The saturation field of the spin-(½, 3/2, ½) XXZ branched chain with single-ion anisotropy

Each cell n ∈ ℤ has spins aₙ, bₙ and cₙ of lengths ½, 3/2 and ½ (ħ = 1), and

H = H₀ − h Sᶻ_total, with H₀ = Σₙ [−(aˣₙcˣₙ + aʸₙcʸₙ) − (cˣₙaˣₙ₊₁ + cʸₙaʸₙ₊₁) − 3 (aᶻₙcᶻₙ + cᶻₙaᶻₙ₊₁) + 0.5 (aˣₙbˣₙ + aʸₙbʸₙ) + 1.5 aᶻₙbᶻₙ − 0.5 (bᶻₙ)²].

Bracket h_sat, the least h at which the polarized state is a ground state.

Bounds, and their ratios to the one-magnon threshold h₁, are rounded outwards (lower ones down, upper ones up), but values after ≈ are rounded to the nearest. Those ratios and the excesses come from the printed numbers.

The polarized state has ⟨H₀⟩ = −2 × 3 × 1/4 + 1.5 × 3/4 − 0.5 × 9/4 = −1.5 per cell. A magnon (one spin lowered by a step) of momentum k costs an eigenvalue of h + T, where the Hermitian matrix T has

T_aa = 0.75, T_bb = 0.25, T_cc = 3, T_ab = 0.25√3, T_ac = −0.5 (1 + e^(−ik)), T_bc = 0.

With u = cos k, det(h + T) = h³ + 4h² − 0.5uh + 2.5h − 0.125u − 0.125. This is h³ + 4h² + 2h − 0.25 at k = 0 and h(h + 3)(h + 1) at k = π. Over all k, the largest root in h occurs at k = 0. Below it a magnon lowers the energy, so h_sat ≥ h₁ ≈ 0.10316.

For each spin let ν = s − Sᶻ and β = S⁺/√(2s). Then, summing the quadratic form over sites, H = const + β†(h + T)β + V, with

V = Σₙ [−3 [ν(aₙ)ν(cₙ) + ν(cₙ)ν(aₙ₊₁)] + 1.5 ν(aₙ)ν(bₙ) + (h − 1.25) ν(bₙ)(ν(bₙ) − 1)/3].

Magnons attract through ν(aₙ)ν(cₙ), ν(cₙ)ν(aₙ₊₁) and ν(bₙ)(ν(bₙ) − 1), so h₁ might not suffice.

N magnons that change H₀ by E prove h_sat ≥ −E/N. A site named twice is lowered twice. On Bloch sums of the magnon pairs a₁b₁, b₁b₁, b₁c₁ and c₁b₂ with momentum 0, H₀ changes by [[2.5, 0.5, −0.5, −0.5], [0.5, −0.5, 0, 0], [−0.5, 0, 3.25, 0], [−0.5, 0, 0, 3.25]], with lowest level at most −0.5846, so h_sat ≥ 0.2923, above h₁. Each row below limits the span from the first magnon to the last, in sites ordered a₁, b₁, c₁, a₂, …, which cramps the larger N.

N | greatest span | states | momentum | mean span | h_sat ≥ | above h₁?
2 | 48 | 145 | 0 | 0.03 | 0.29264 | yes
3 | 24 | 877 | 0 | 0.01 | 0.76151 | yes
4 | 12 | 886 | 0 | 6.1 | 0.59322 | yes
5 | 8 | 543 | 0 | 6.0 | 0.80490 | yes
6 | 6 | 234 | 0 | 3.0 | 0.76151 | yes

The five magnons favour a₁c₁a₂c₂a₃ (92%), b₁c₁a₂c₂a₃ (2.6%) and a₁c₁a₂c₂b₃ (2.6%), with the rest spread over other configurations. A matrix-product state of bond dimension 16 has ⟨H₀⟩ ≤ −3.784546 and ⟨Sᶻ⟩ ≥ 0.499999 per cell, which gives h_sat ≥ (−1.5 + 3.784546)/(2.5 − 0.499999) ≥ 1.14227.

From above, H is the sum of the translates of

K = −(aˣ₂cˣ₂ + aʸ₂cʸ₂) − (cˣ₁aˣ₂ + cʸ₁aʸ₂) − 3 (aᶻ₂cᶻ₂ + cᶻ₁aᶻ₂) + (1/2) (aˣ₂bˣ₂ + aʸ₂bʸ₂) + (3/2) aᶻ₂bᶻ₂ − (1/2) (bᶻ₂)² − h[aᶻ₂ + bᶻ₂ + (1/2) (cᶻ₁ + cᶻ₂)],

whose polarized state lies below all its states with 1, 2, 3 and 4 magnons beyond h ≈ 0.103, 0.640, 1.142352 and 0.271 respectively (no larger number needs more than the highest of these), so h_sat ≤ 1.14236. Longer runs of sites, and added terms that cancel between translates, give these upper bounds:

best cluster tried of each length | equal shares | best terms added | excess over 1.14227 | time
c₁…c₂ | 1.14236 | 1.14236 | 0.0079% | 0.06 s
c₁…a₃ | 1.14276 | 1.14228 | 0.00088% | 0.1 s
a₁…c₂ | 1.1437 | 1.14228 | 0.00088% | 0.2 s

So 1.14227 ≤ h_sat ≤ 1.14228, which is 11.0 to 11.1 times h₁. The lower bound comes from the matrix-product state, and the upper from the row c₁…a₃, by separate certificates that are not printed.